Moment hierarchy for the spin-1/2 anisotropic XY model in a field on a five-coordinated tetragonal net, J = (0.5, 1, 1), η = 0.25, h = 0.8

Spins 1/2 with Pauli matrices X, Y, Z sit on an infinite five-coordinated tetragonal net. Its 3D cell has four sites (A1 to A4), and A4(1,0,0) is A4 shifted by (1,0,0) cells. Each cell's ten bonds form three symmetry classes:
class 1, J₁ = 0.5: A1–A2, A1–A3, A2–A4, A3–A4 (making squares)
class 2, J₂ = 1: A1–A4(1,0,0), A1–A4(0,0,−1), A2–A3(0,−1,0), A2–A3(−1,−1,−1) (making chains)
class 3, J₃ = 1: A1–A4(1,1,0), A2–A3(0,−1,−1) (making dimers)
H = Σ J (XᵢXⱼ + η YᵢYⱼ) − h Σ Zᵢ counts each bond once, with η = 0.25 and h = 0.8. Bound the ground-state energy per site, e.

Bounds and proved ranges are rounded outwards (lower ends down, upper ends up). Gaps and percentages come from the printed numbers.

Let x₁, x₂, x₃ be the means of ⟨XX⟩ over each class, y₁, y₂, y₃ those of ⟨YY⟩ over each class and m that of ⟨Z⟩ over the sites. Then e = 0.5 x₁ + x₂ + 0.5 x₃ + 0.125 y₁ + 0.25 y₂ + 0.125 y₃ − 0.8 m. Squares give a first bound. Products are symmetrized, so that anticommuting strings cancel, and a string outside H is bounded by ±1.
Call A1 site 0 and A2, A3, A4(1,0,0), A4(0,0,−1), A4(1,1,0) sites 1 to 5, with T₁ = X₀X₁+X₀X₂, T₂ = X₀X₃+X₀X₄, T₃ = X₀X₅, T₄ = Y₀Y₁+Y₀Y₂, T₅ = Y₀Y₃+Y₀Y₄, T₆ = Y₀Y₅ and T₇ = Z₀. For V = −2.76 − 0.3 T₁ − 0.62 T₂ − 0.66 T₃ − 0.08 T₄ − 0.16 T₅ − 0.15 T₆ + T₇,
  0 ≤ V² = 7.6176 + 1.656 T₁ + 3.4224 T₂ + 3.6432 T₃ + 0.4416 T₄ + 0.8832 T₅ + 0.828 T₆ − 5.52 T₇ + 0.09 T₁² + 0.372 T₁T₂ + 0.396 T₁T₃ + 0.048 T₁T₄ + 0.096 T₁T₅ + 0.09 T₁T₆ − 0.6 T₁T₇ + 0.3844 T₂² + 0.8184 T₂T₃ + 0.0992 T₂T₄ + 0.1984 T₂T₅ + 0.186 T₂T₆ − 1.24 T₂T₇ + 0.4356 T₃² + 0.1056 T₃T₄ + 0.2112 T₃T₅ + 0.198 T₃T₆ − 1.32 T₃T₇ + 0.0064 T₄² + 0.0256 T₄T₅ + 0.024 T₄T₆ − 0.16 T₄T₇ + 0.0256 T₅² + 0.048 T₅T₆ − 0.32 T₅T₇ + 0.0225 T₆² − 0.3 T₆T₇ + T₇².
On average T₁ = 2x₁, T₂ = 2x₂, T₃ = x₃, T₄ = 2y₁, T₅ = 2y₂, T₆ = y₃, T₇ = m, T₁² ≤ 4, T₁T₂ ≤ 4, T₁T₃ ≤ 2, T₁T₄ ≤ 2, T₁T₅ = 0, T₁T₆ = 0, T₁T₇ = 0, T₂² ≤ 4, T₂T₃ ≤ 2, T₂T₄ = 0, T₂T₅ ≤ 2, T₂T₆ = 0, T₂T₇ = 0, T₃² = 1, T₃T₄ = 0, T₃T₅ = 0, T₃T₆ ≤ 1, T₃T₇ = 0, T₄² ≤ 4, T₄T₅ ≤ 4, T₄T₆ ≤ 2, T₄T₇ = 0, T₅² ≤ 4, T₅T₆ ≤ 2, T₅T₇ = 0, T₆² = 1, T₆T₇ = 0 and T₇² = 1, so 3.312 x₁ + 6.8448 x₂ + 3.6432 x₃ + 0.8832 y₁ + 1.7664 y₂ + 0.828 y₃ − 5.52 m ≥ −15.9553.
Multiplying by 0.1372 gives e ≥ −2.18907 + R, with the remainder R = 0.0456 x₁ + 0.0609 x₂ + 0.00016 x₃ + 0.00383 y₁ + 0.00765 y₂ + 0.0114 y₃ − 0.04266 m (rounded away from zero). Since x₁ ≥ −1, x₂ ≥ −1, x₃ ≥ −1, y₁ ≥ −1, y₂ ≥ −1, y₃ ≥ −1 and m ≤ 1, R ≥ −0.1722. So e ≥ −2.3613.

Any state bounds e from above. These repeat a unit along the given cell vectors, perhaps with commuting or disjoint gates on top, so that interval arithmetic can evaluate them on the infinite lattice.
optimized unit | repeated by | e ≤
16 unentangled spins | (1,2,1) (1,0,1) (1,0,−1) | −1.6183
four spins with 10 commuting gates exp(−iθSᶻSᶻ), one a bond, in local axes | (1,0,0) (0,1,0) (0,0,1) | −1.6133
one 16-site cluster | (2,0,2) (1,1,0) (0,1,1) | −1.6110
one 16-site cluster joined by two 4-site and two 3-site gates | (2,0,2) (1,1,0) (0,1,1) | −1.6132

The matrix ⟨P†Q⟩ over any list of operators is positive semidefinite in every state. A ground state averaged over symmetries keeps its energy, so entries can be equated under translations and 8 point operations, and many vanish or coincide by spin symmetries and time reversal. Optimizing over the remaining entries, or moments, is a semidefinite program, whose dual certificate is verified in interval arithmetic. The list is centred on A1, with 1 included, and reach is the sum of an operator's sites' distances from the centre, in bonds. For example, with A1, A2, A4(1,0,0), A4(1,1,0) as sites 0 to 3, the matrix's real part includes
P \ Q | X₀ | X₁ | X₂ | iZ₀Y₂ | iZ₀Y₃
X₀ | 1 | x₁ | x₂ | y₂ | y₃
X₁ | x₁ | 1 | ⟨X₁X₂⟩ | 0 | 0
X₂ | x₂ | ⟨X₁X₂⟩ | 1 | −⟨Z₀Z₂⟩ | 0
iZ₀Y₂ | y₂ | 0 | −⟨Z₀Z₂⟩ | 1 | ⟨Y₂Y₃⟩
iZ₀Y₃ | y₃ | 0 | 0 | ⟨Y₂Y₃⟩ | 1

rung | operators added (how many) | moments | e ≥ | relative gap to −1.6183 | seconds
1 | X, Y, Z to reach 1 (18); H's own bond strings to reach 1 (10) | 57 | −2.1244 | 31% | <0.1
2 | X, Y, Z to reach 2 (75); H's own bond strings to reach 4 (70) | 960 | −1.7778 | 9.9% | 0.3
3 | other Pauli strings on bonds to reach 1 (35) | 1286 | −1.7308 | 7.0% | 0.5
4 | other Pauli strings on bonds to reach 4 (245) | 3717 | −1.7258 | 6.6% | 8

Starting from rung 3's −1.7308, each group of operators is either dropped or extended by one shell, and the extensions' gains were used to choose rung 4:
operators | e ≥ if dropped | next reach (how many) | moments | e ≥ if extended
X, Y, Z | −2.0900 | 3 (207) | 2288 | −1.7298
H's own bond strings | −1.7369 | 5 (180) | 2861 | −1.7293
other Pauli strings on bonds | −1.7778 | 3 (175) | 3035 | −1.7261
Dropping X, Y, Z costs most, 0.3592 or 319% of that rung's gap. Of the extensions that were run, that of other Pauli strings on bonds gains most, 0.0047 or 4.2% of that rung's gap.

Rung 4 raises the −2.3613 worked out above to −1.7258, with a separate certificate that isn't printed. So −1.7258 ≤ e ≤ −1.6183. Diagonalizing 16 sites with periods (1,1,2) (1,1,0) (1,−1,0) gives an uncertified −1.6137, which the upper bound rules out for the infinite lattice. Minimizing and maximizing a mean under rung 3 and e ≤ −1.6183 bounds it too.
symmetry-averaged mean | rung 4, uncertified | best trial state | proved range
x₁ | −0.418 | −0.050 | −0.761 to 0.004
x₂ | −0.836 | −0.906 | −0.985 to −0.531
x₃ | −0.934 | −0.907 | not run
y₁ | −0.021 | 0.000 | not run
y₂ | −0.052 | 0.000 | not run
y₃ | −0.051 | 0.000 | not run
m | 0.239 | 0.292 | −0.022 to 0.495
XX on A1–A4 (2 steps) | 0.933 | not run | ≥ −0.937
XX on A1–A2(0,1,0) (2 steps) | 0.0003 | not run | −0.085 to 0.205
XX on A1–A1(1,0,0) (3 steps) | −0.835 | not run | −0.987 to 0.945
XX on A1–A4(0,1,0) (3 steps) | 0.835 | not run | not run
XX on A1–A4(1,0,−1) (4 steps) | 0.933 | not run | not run

At other values of h, rung 3 and a state with commuting gates, its repeating unit and angles chosen afresh for each row, give these bounds, beside some of the rung's uncertified means:
h | e ≥ | e ≤ | relative gap | m | XX on A1–A4
0.2 | −1.6417 | −1.5191 | 8.1% | 0.06 | 0.98
0.4 | −1.6593 | −1.5378 | 7.9% | 0.12 | 0.97
0.6 | −1.6888 | −1.5691 | 7.6% | 0.18 | 0.96
1 | −1.7854 | −1.6791 | 6.3% | 0.30 | 0.90
1.2 | −1.8519 | −1.7534 | 5.6% | 0.36 | 0.86
1.6 | −2.0144 | −1.9452 | 3.6% | 0.45 | 0.78